Lehmann's bounds on three ¹A₁ levels of Li₂He⁶⁺ (isosceles triangle with apex angle 90°, R = 1 bohr)

Two electrons move in the continuum around fixed nuclei: Li(1) and Li(2) are each a distance R from He, at an angle of 90°, where R = 1. In atomic units Ĥ = h₁ + h₂ + 1/r₁₂, with h = −∇²/2 − 3/r_Li(1) − 2/r_He − 3/r_Li(2). Energies omit the nuclear repulsion, 2·6/1 + 9/1.4142 ≈ 18.364. The point group is C2v, with Li(1) at (0, 0.71, −0.18), He at (0, 0, 0.53) and Li(2) at (0, −0.71, −0.18). In the sector ¹A₁ (totally symmetric), the levels are E₀ ≤ E₁ ≤ …, with each multiplet counted once. Enclose the lowest few together.

Energy bounds are rounded outwards (lower ones and ρ down, upper ones up), and certified gaps are rounded up. Heights above E₀ and their percentages come from the printed bounds.

The states of h below −1.52 are counted by the eigenvalues above 1 of its Birman–Schwinger kernel. Expanding that in 1950 Sturmians, with a bound on the rest, shows that eigenvalue number 30 is at most 0.978, so there are only 29: 12×a₁ + 7×b₂ + 7×b₁ + 3×a₂. Gaussian orbitals |i⟩ approximate those, and 5×a₁ + 3×b₂ + a₂ + b₁ more allow for correlation. Bounds on their residuals prove h ≥ Σ eᵢ|i⟩⟨i| − 1.52(1 − P), where P projects on all 39. These are the main ones used below, with their radius about the centre of charge, their mean inverse distance from each kind of centre (which shows where they sit) and their e:

orbital | √⟨r²⟩ | ⟨1/r_Li(1)⟩ | ⟨1/r_He⟩ | e
1a₁ | 0.758 | 1.69 | 1.46 | −9.406
1b₂ | 0.887 | 2.00 | 1.01 | −8.206
2a₁ | 0.919 | 1.21 | 2.12 | −6.325
3a₁ | 1.2 | 1.08 | 0.88 | −4.345
4a₁ | 1.6 | 0.79 | 0.72 | −3.869
5a₁ | 1.6 | 0.68 | 0.81 | −3.092

Without repulsion a configuration has its bare energy, the sum of its e. A state with an electron outside P is only known to lie above −9.406 − 1.52 = −10.926, a ceiling on every bound from these orbitals. Bazley's projection restores part of the repulsion: by Cauchy–Schwarz, 1/r₁₂ is at least the operator that is (Q r₁₂ Q)⁻¹ on a set Q of configurations and 0 elsewhere, so that replacement lowers every level.

Alone in Q, a configuration is lifted by 1/⟨r₁₂⟩, which is less than its true ⟨1/r₁₂⟩, while the others stay at their bare energies. The lowest few are:

sector | configuration | bare | ⟨r₁₂⟩ | bare + 1/⟨r₁₂⟩ | ⟨1/r₁₂⟩
¹A₁ | (1a₁)² | −9.406 − 9.406 = −18.812 | 0.9770 | −17.79 | 1.36
¹A₁ | (1b₂)² | −8.206 − 8.206 = −16.412 | 1.098 | −15.50 | 1.40
¹A₁ | 1a₁ 2a₁ | −9.406 − 6.325 = −15.731 | 0.9887 | −14.72 | 1.40
¹A₁ | 1a₁ 3a₁ | −9.406 − 4.345 = −13.751 | 1.280 | −12.97 | 1.10
¹A₁ | 1a₁ 4a₁ | −9.406 − 3.869 = −13.275 | 1.655 | −12.67 | 0.793
¹A₁ | (2a₁)² | −6.325 − 6.325 = −12.650 | 1.114 | −11.75 | 1.28
¹A₁ | 1a₁ 5a₁ | −9.406 − 3.092 = −12.498 | 1.690 | −11.91 | 0.727

That projection supplies a ρ ≤ Eₙ. Take the lowest n Ritz functions ψ of K correlated Gaussians, with upper bounds λ and residuals r = (Ĥ − λ)ψ. If their matrix of (Ĥ − x)(Ĥ − ρ) has k negative eigenvalues, then at least k levels lie between x and ρ, so Eₙ₋ₖ > x. That is Lehmann's bound. Even with half its kinetic energy, h is certified to stay above −14.5. So with T the electrons' kinetic energy and any s > 0, Ĥ + c ≥ (T + s)/2 for c = 29 + s/2. Dividing the product by Ĥ + c gives a weighted bound, in which (ρ + c)μ takes the place of ‖r‖² when x is near λ, for a certified μ ≥ 2⟨r|(T + s)⁻¹|r⟩. For comparison, "one by one" estimates the gap from applying that to single functions from the top down, each taking as its ρ the better of the result for the level above and Bazley's bound on it.

¹A₁ has 17·18/2 (a₁⊗a₁) + 10·11/2 (b₂⊗b₂) + 8·9/2 (b₁⊗b₁) + 4·5/2 (a₂⊗a₂) = 254 configurations. With Q made from the lowest orbitals:

orbitals | size of Q | E₀ ≥ | E₁ ≥ | E₂ ≥ | E₃ ≥
1 | 1 | −17.789 | −16.412 | −15.731 | −13.751
2 | 2 | −17.733 | −15.731 | −15.373 | −13.751
3 | 4 | −17.718 | −15.378 | −14.594 | −13.751
4 | 5 | −17.714 | −15.376 | −14.594 | −13.751
6 | 12 | −17.687 | −15.342 | −14.584 | −12.912
9 | 18 | −17.683 | −15.320 | −14.566 | −12.904
13 | 34 | −17.679 | −15.318 | −14.536 | −12.899
29 | 140 | −17.669 | −15.302 | −14.516 | −12.859
34 | 199 | −17.644 | −15.270 | −14.480 | −12.791
39 | 254 | −17.630 | −15.232 | −14.419 | −12.787

Take n = 3, ρ = −12.787, s = 5 and c = 31.5. In brackets is each Ritz value's gap to its weighted lower bound, with both rounded outwards:

K | λ₀ | λ₁ | λ₂ | seconds
12 | −17.520 (0.467) | −15.059 (1.355) | −14.200 (2.062) | 0.8
24 | −17.560 (0.153) | −15.128 (0.377) | −14.278 (0.674) | 2.0
48 | −17.573 (0.032) | −15.146 (0.072) | −14.300 (0.173) | 4.9
96 | −17.5762 (0.0044) | −15.149 (0.012) | −14.306 (0.029) | 15
192 | −17.57662 (0.00055) | −15.1501 (0.0015) | −14.3069 (0.0032) | 52
384 | −17.576668 (0.000067) | −15.15022 (0.00017) | −14.30701 (0.00043) | 210

At K = 384, the certified gaps compare with the estimates from the matrix's diagonal alone:

level | ‖r‖²/(ρ − λ) | unweighted gap | μ(ρ + c)/(ρ − λ) | weighted gap | one by one
E₀ | 0.539/4.789668 ≈ 0.11 | 0.12 | 1.67×10⁻⁵·18.713/4.789668 ≈ 6.5×10⁻⁵ | 0.000067 | 0.00011
E₁ | 0.757/2.36322 ≈ 0.32 | 0.33 | 2.10×10⁻⁵·18.713/2.36322 ≈ 0.00017 | 0.00017 | 0.00043
E₂ | 0.540/1.52001 ≈ 0.36 | 0.36 | 3.41×10⁻⁵·18.713/1.52001 ≈ 0.00042 | 0.00043 | 0.00042

level | leading configurations (uncertified) | best enclosure | height above E₀
E₀ | (1a₁)² 96% | [−17.576735, −17.576668] | —
E₁ | (1b₂)² 80%, 1a₁ 2a₁ 15% | [−15.15039, −15.15022] | [2.426278, 2.426515] (±0.0049%)
E₂ | 1a₁ 2a₁ 82%, (1b₂)² 14% | [−14.30744, −14.30701] | [3.269228, 3.269725] (±0.0076%)